A particle in a convex quadrilateral

The vertices are A(0, 0), B(5, 1), C(2, 5) and D(1, 5). Bound the lowest eigenvalue λ of the continuum −∇² with hard walls.

Bounds are rounded outwards (lower ones down, upper ones up), and mean energies are rounded up. Gaps and errors come from the printed bounds.

Each side has a linear function d that vanishes on it, and a point's distance from it is d/|∇d|.

side | function | length | value at (2, 2) | length/distance
AB | d₁ = 5y − x | √26 | 8 | 13/4
BC | d₂ = 23 − 4x − 3y | 5 | 9 | 25/9
CD | d₃ = 5 − y | 1 | 3 | 1/3
DA | d₄ = 5x − y | √26 | 8 | 13/4

The area is S = 14, the perimeter P = 16.198, and the last column adds up to Q = 9.6111. As 19d₁ + 24d₂ + 23d₄ = 552, the inradius is R ≤ 552/(19√26 + 120 + 23√26) ≤ 1.652. With j = 2.4048255… the first zero of J₀, the classical inequalities for convex regions give:

name | inequality | bound
Hersch | λ ≥ (π/2R)² | 0.9041
Makai | λ ≥ (πP/4S)² | 0.8257
Faber–Krahn | λ ≥ πj²/S | 1.297
Pólya–Szegő | λ ≤ j²Q/2S | 1.986
Pólya | λ ≤ (πP/2S)² | 3.303

Next, |∇ψ|² = (7/88)(∂xψ − 3∂yψ)² + (1/24)(3∂xψ − ∂yψ)² + (2/33)(3∂xψ + 2∂yψ)². The longest chords in these directions are (3/2)×(1, −3) (between D and (5/2, 1/2)), (3/2)×(3, −1) (between B and (1/2, 5/2)) and (23/18)×(3, 2) (between A and (23/6, 23/9)). On a chord t×v, the squared derivative along v costs at least π²/t², so λ ≥ π²(7/198 + 1/54 + 216/5819) ≥ 0.8980.

Barta's bound is the infimum of −∇²φ/φ for a positive φ. With φ = d₁ d₂^0.9 d₃^0.2 d₄^0.9 that ratio is

2.25/d₂² + 0.16/d₃² + 2.34/d₄² + 19.8/(d₁d₂) + 2/(d₁d₃) + 18/(d₁d₄) − 1.08/(d₂d₃) + 27.54/(d₂d₄) − 0.36/(d₃d₄).

Exact Bernstein coefficients on 12 triangles show it to be at least 1.03. At (2.1, 2.1), where d = (8.4, 8.3, 2.9, 8.4), it is 1.041. This bound is below Faber–Krahn's.

Crouzeix–Raviart elements prove λ₂ ≥ 3.45, so Temple's bound is mean − variance/(3.45 − mean). The trial states are d₁d₂d₃d₄ times a polynomial. The mean energy and variance below belong to the polynomial that is best for Temple, and Rayleigh's upper bound has its own.

degree | terms | mean | variance | Temple | Rayleigh | gap/Rayleigh | time
0 | 1 | 1.775 | 1.523 | 0.865 | 1.775 | 51% | 5 ms
1 | 3 | 1.6373 | 0.498 | 1.362 | 1.637 | 17% | 5 ms
2 | 6 | 1.616 | 0.0581 | 1.584 | 1.599 | 0.94% | 6 ms
4 | 15 | 1.6597 | 0.1167 | 1.5945 | 1.5971 | 0.16% | 10 ms
6 | 28 | 1.6560 | 0.1093 | 1.5950 | 1.5969 | 0.12% | 20 ms
8 | 45 | 1.64385 | 0.0877 | 1.5952 | 1.596780 | 0.099% | 30 ms

Lehmann–Goerisch with 486 quintic finite-element functions gives 1.596749 ≤ λ ≤ 1.596750. Measured from the latter, Temple's error at degree 8 is about 52 times Rayleigh's. At C, with 126.9°, ψ grows as r^1.42, but these polynomials as r².